A trapped atom with Weyl spin–orbit coupling

A spin-½ particle in three continuum dimensions has H = ½p² + ½r² + 0.25σ·p − 0.2σ·L, with Pauli matrices σ and ħ = m = 1. Enclose E, the second level of total angular momentum J = 5/2.

Bounds, including intermediate ones, are rounded outwards (lower ones down, upper ones up). Relative gaps and percentages come from the printed numbers.

The oscillator states (n, ℓ) in this sector have ℓ = 2 or 3, and energy 2n + ℓ + 3/2. On them σ·L = 2 and −4. The term in σ·p joins (n, 2) to (n, 3), with the squared element 0.0625(n + 7/2), and (n, 3) to (n + 1, 2), with 0.0625(n + 1). The sector is a chain with energies aᵢ and bonds bᵢ from i to i + 1:
i | n, ℓ | aᵢ | bᵢ²
0 | 0, 2 | 3.1 | 7/32
1 | 0, 3 | 5.3 | 0.0625
2 | 1, 2 | 5.1 | 9/32
3 | 1, 3 | 7.3 | 0.125
4 | 2, 2 | 7.1 | 0.34375
5 | 2, 3 | 9.3 | 0.1875
6 | 3, 2 | 9.1 | 0.40625
7 | 3, 3 | 11.3 | 0.25

Cutting the chain gives upper bounds. For lower bounds, Cauchy–Schwarz trades each bond b of the tail for shifts −w and −b²/w of its two sites. If the tail then stays above ε, there are at most as many levels below ε as negative pivots dᵢ = aᵢ − ε − bᵢ²/dᵢ₊₁.

Keep 3 sites, with w alternating between 0.12 and 0.06 from b₂ on. Site 3 becomes 7.3 − 0.06 − (9/32)/0.12 ≥ 4.896, and site 4 becomes 7.1 − 0.12 − 0.125/0.06 ≥ 4.896. Every two sites these rise by 1.5 and 0.96. At ε = 4.867:
  d₂ = 0.233 − 0.12 ≈ 0.113
  d₁ = 0.433 − 0.0625/0.113 ≈ −0.1201
  d₀ = −1.767 + (7/32)/0.1201 ≈ 0.054
With one negative pivot, E ≥ 4.867. The plain cut at ε = 4.963 has
  d₂ = 0.137
  d₁ = 0.337 − 0.0625/0.137 ≈ −0.1192
  d₀ = −1.863 + (7/32)/0.1192 ≈ −0.028
With two negative pivots, E ≤ 4.963.

Keep 6 sites, with w alternating between 0.045 and 0.064 from b₅ on. Site 6 becomes 9.1 − 0.064 − 0.1875/0.045 ≥ 4.86933333, and site 7 becomes 11.3 − 0.045 − 0.40625/0.064 ≥ 4.90734375. Every two sites these rise by 0.61 and 1.0. At ε = 4.86883726:
  d₅ = 4.43116274 − 0.045 ≈ 4.38616274
  d₄ = 2.23116274 − 0.34375/4.38616274 ≈ 2.152791275
  d₃ = 2.43116274 − 0.125/2.152791275 ≈ 2.3730985879
  d₂ = 0.23116274 − (9/32)/2.3730985879 ≈ 0.11264680415
  d₁ = 0.43116274 − 0.0625/0.11264680415 ≈ −0.1236688016
  d₀ = −1.76883726 + (7/32)/0.1236688016 ≈ 0.00000013
With one negative pivot, E ≥ 4.86883726. The plain cut at ε = 4.86883811 has
  d₅ = 4.43116189
  d₄ = 2.23116189 − 0.34375/4.43116 ≈ 2.1535863
  d₃ = 2.43116189 − 0.125/2.1535863 ≈ 2.373119173
  d₂ = 0.23116189 − (9/32)/2.373119173 ≈ 0.1126469822
  d₁ = 0.43116189 − 0.0625/0.1126469822 ≈ −0.1236687746
  d₀ = −1.76883811 + (7/32)/0.1236687746 ≈ −0.00000034
With two negative pivots, E ≤ 4.86883811.

In exact arithmetic, with gaps relative to the oscillator energy 1:
sites | first w | lower | upper | relative gap | seconds
2 | 0.59 | 4.83 | 5.40 | 0.57 | 0.03
3 | 0.12 | 4.867 | 4.963 | 0.096 | 0.03
4 | 0.059 | 4.8688 | 4.8711 | 0.0023 | 0.04
5 | 0.079 | 4.868836 | 4.868918 | 8.2e-5 | 0.04
6 | 0.045 | 4.86883726 | 4.86883811 | 8.5e-7 | 0.03
8 | 0.041 | 4.86883726162 | 4.86883726172 | 1.0e-10 | 0.04

The eigenstate's weights on sites 0 to 5 are about 0.01119, 0.16005, 0.78831, 0.03937, 0.00106 and 1.9e-5 (uncertified). Second-order perturbation theory from site 2 gives 5.1 − 0.0625/0.2 − (9/32)/2.2 ≈ 4.660, which is below the best lower bound by 21% of 1.

The lowest level at four values of J:
J | without σ·p | lower | upper
1/2 | 1.5 | 1.43464 | 1.43465
3/2 | 2.3 | 2.21569 | 2.21570
5/2 | 3.1 | 3.00345 | 3.00346
7/2 | 3.9 | 3.79483 | 3.79484
Of these, J = 1/2 is the lowest.